A local energy with a node for a well with an algebraic tail in three dimensions

(a) A particle in three dimensions has H = −∇² + V with V = −60/(1 + r²) − 6/(1 + r²)² (ħ²/2m = 1). E₀ < E₁ < … are its levels among radial states. Bound the excited level E₁.
(b) E₀ < E₁ < … are its levels with angular momentum ℓ = 1. The rest is as in (a).
(c) E₀ < E₁ < … are its levels with angular momentum ℓ = 2. The rest is as in (a).

Bounds are rounded outwards (lower ones down, upper ones up). Gaps and percentages come from the rounded numbers as printed.

(a) Here ∇²ψ = ψ″ + 2ψ′/r, with weight r². Put y = 1/(1 + r²) ∈ (0, 1], so that y′ = −2ry², r² = 1/y − 1 and V = −60y − 6y².

Let ξ = P exp(−∫W dr) have one node. States that vanish at ξ's node form a subspace of codimension one, on which Barta's argument works on each side, so E₁ ≥ inf U with U = Hξ/ξ = V + div W − W² + (2WP′ − ∇²P)/P and div W = W′ + 2W/r. W is chosen to cancel the pole, and primes mean d/dr.

Take P = y − 4/5 and W = 11ry/2. Then
  2WP′ − ∇²P = 30y³ − 24y² = 30y²(y − 4/5)
  V + div W − W² = 141y²/4 − 339y/4
  U = 261y²/4 − 339y/4
  U + 221/8 = 221/8 − 339y/4 + 261y²/4 = (261/4)(y − 113/174)² + 49/464 ≥ 0
so E₁ ≥ −221/8 > −27.63.

Upper bound. The eigenvalues of H on any two-dimensional subspace, its Ritz values, lie above E₀ and E₁ in turn. Take φ = y^(7/2) and the orthogonal χ = (y − 11/14)φ. Matrix elements are taken as (g, Hh) = ∫(g′h′ + Vgh). Averaging over the normalized φ², ⟨yⁿ⁺¹⟩/⟨yⁿ⟩ = (2n + 11)/(2(n + 7)), so ⟨y⟩ = 11/14, ⟨y²⟩ = 143/224, ⟨y³⟩ = 715/1344 and ⟨y⁴⟩ = 2431/5376. Then
  (φ, Hφ) = ⟨−11y − 55y²⟩ = −121/14 − 7865/224 = −9801/224
  (φ, Hχ) = ⟨121y/14 + 647y²/14 − 69y³⟩ = 1331/196 + 92521/3136 − 16445/448 = −649/1568
  (χ, Hχ) = ⟨−1331y/196 − 7579y²/196 + 906y³/7 − 87y⁴⟩ = −14641/2744 − 1083797/43904 + 107965/1568 − 70499/1792 = −44517/87808
  ‖χ‖² = ⟨121/196 − 11y/7 + y²⟩ = 121/196 − 121/98 + 143/224 = 33/1568
The Ritz values solve (E + 9801/224)(E + 1349/56) = 38291/4704, so E₀ ≤ −2171/64 − √((4405/448)² + 38291/4704) < −44.16 and E₁ ≤ −2171/64 + √((4405/448)² + 38291/4704) < −23.68.

So −27.63 ≤ E₁ ≤ −23.68, a gap of 20% of the spacing E₁ − E₀ (20.0). Numerically (uncertified) E₁ ≈ −24.255. On the same scale the lower bound misses it by 17%, and the upper by 2.9%.

(b) Writing ψ = rYf(r), with Y a spherical harmonic, makes f a radial function in 5 dimensions, with ∇²f = f″ + 4f′/r and weight r⁴.

States that vanish at ξ's node form a subspace of codimension one, on which Barta's argument works on each side, so E₁ ≥ inf U with U = Hξ/ξ = V + div W − W² + (2WP′ − ∇²P)/P and div W = W′ + 4W/r.

Take P = y − 2/3 and W = 11ry/2. Then
  2WP′ − ∇²P = 30y³ − 20y² = 30y²(y − 2/3)
  V + div W − W² = 141y²/4 − 295y/4
  U = 261y²/4 − 295y/4
  U + 167/8 = 167/8 − 295y/4 + 261y²/4 = (261/4)(y − 295/522)² + 149/4176 ≥ 0
so E₁ ≥ −167/8 > −20.88.

Take P = y − 2/3 and W = r(53y/6 − 5y²). Then
  2WP′ − ∇²P = −100y²/3 + 190y³/3 − 20y⁴ = (50y² − 20y³)(y − 2/3)
  V + div W − W² = −4015y/36 + 6229y²/36 − 400y³/3 + 25y⁴
  U = −4015y/36 + 8029y²/36 − 460y³/3 + 25y⁴
  U + 145/8 = (y − 2/5)²[(1 − y)(325/3 − 25y) + 2005/648] + (605/648)(y − 31/55)² ≥ 0
so E₁ ≥ −145/8 > −18.13.

Upper bound. Take φ = y^(7/2) and the orthogonal χ = (y − 9/14)φ. Averaging over the normalized φ², ⟨yⁿ⁺¹⟩/⟨yⁿ⟩ = (2n + 9)/(2(n + 7)), so ⟨y⟩ = 9/14, ⟨y²⟩ = 99/224, ⟨y³⟩ = 143/448 and ⟨y⁴⟩ = 429/1792. Then
  (φ, Hφ) = ⟨−11y − 55y²⟩ = −99/14 − 5445/224 = −7029/224
  (φ, Hχ) = ⟨99y/14 + 537y²/14 − 69y³⟩ = 891/196 + 53163/3136 − 9867/448 = −825/1568
  (χ, Hχ) = ⟨−891y/196 − 5211y²/196 + 768y³/7 − 87y⁴⟩ = −8019/2744 − 515889/43904 + 1716/49 − 37323/1792 = −42141/87808
  ‖χ‖² = ⟨81/196 − 9y/7 + y²⟩ = 81/196 − 81/98 + 99/224 = 45/1568
The Ritz values solve (E + 7029/224)(E + 14047/840) = 15125/1568, so E₀ ≤ −23089/960 − √((49247/6720)² + 15125/1568) < −32.01 and E₁ ≤ −23089/960 + √((49247/6720)² + 15125/1568) < −16.09.

So −18.13 ≤ E₁ ≤ −16.09, a gap of 13% of the spacing E₁ − E₀ (15.3). Numerically (uncertified) E₁ ≈ −16.925. On the same scale the lower bounds −20.88 and −18.13 miss it by 26% and 7.9%, and the upper by 5.5%.

(c) Writing ψ = r²Yf(r), with Y a spherical harmonic, makes f a radial function in 7 dimensions, with ∇²f = f″ + 6f′/r and weight r⁶.

States that vanish at ξ's node form a subspace of codimension one, on which Barta's argument works on each side, so E₁ ≥ inf U with U = Hξ/ξ = V + div W − W² + (2WP′ − ∇²P)/P and div W = W′ + 6W/r.

Take P = y − 5/8 and W = 22ry/3. Then
  2WP′ − ∇²P = 112y³/3 − 70y²/3 = (112y²/3)(y − 5/8)
  V + div W − W² = 562y²/9 − 694y/9
  U = 898y²/9 − 694y/9
  U + 15 = 15 − 694y/9 + 898y²/9 = (898/9)(y − 347/898)² + 821/8082 ≥ 0
so E₁ ≥ −15.

Upper bound. Take φ = y^(7/2) and the orthogonal χ = (y − 1/2)φ. Averaging over the normalized φ², ⟨yⁿ⁺¹⟩/⟨yⁿ⟩ = (2n + 7)/(2(n + 7)), so ⟨y⟩ = 1/2, ⟨y²⟩ = 9/32, ⟨y³⟩ = 11/64 and ⟨y⁴⟩ = 143/1280. Then
  (φ, Hφ) = ⟨−11y − 55y²⟩ = −11/2 − 495/32 = −671/32
  (φ, Hχ) = ⟨11y/2 + 61y²/2 − 69y³⟩ = 11/4 + 549/64 − 759/64 = −17/32
  (χ, Hχ) = ⟨−11y/4 − 67y²/4 + 90y³ − 87y⁴⟩ = −11/8 − 603/128 + 495/32 − 12441/1280 = −431/1280
  ‖χ‖² = ⟨1/4 − y + y²⟩ = 1/4 − 1/2 + 9/32 = 1/32
The Ritz values solve (E + 671/32)(E + 431/40) = 289/32, so E₀ ≤ −5079/320 − √((1631/320)² + 289/32) < −21.7 and E₁ ≤ −5079/320 + √((1631/320)² + 289/32) < −9.9.

So −15.0 ≤ E₁ ≤ −9.9, a gap of 46% of the spacing E₁ − E₀ (11.1). Numerically (uncertified) E₁ ≈ −11.01. On the same scale the lower bound misses it by 36%, and the upper by 10%.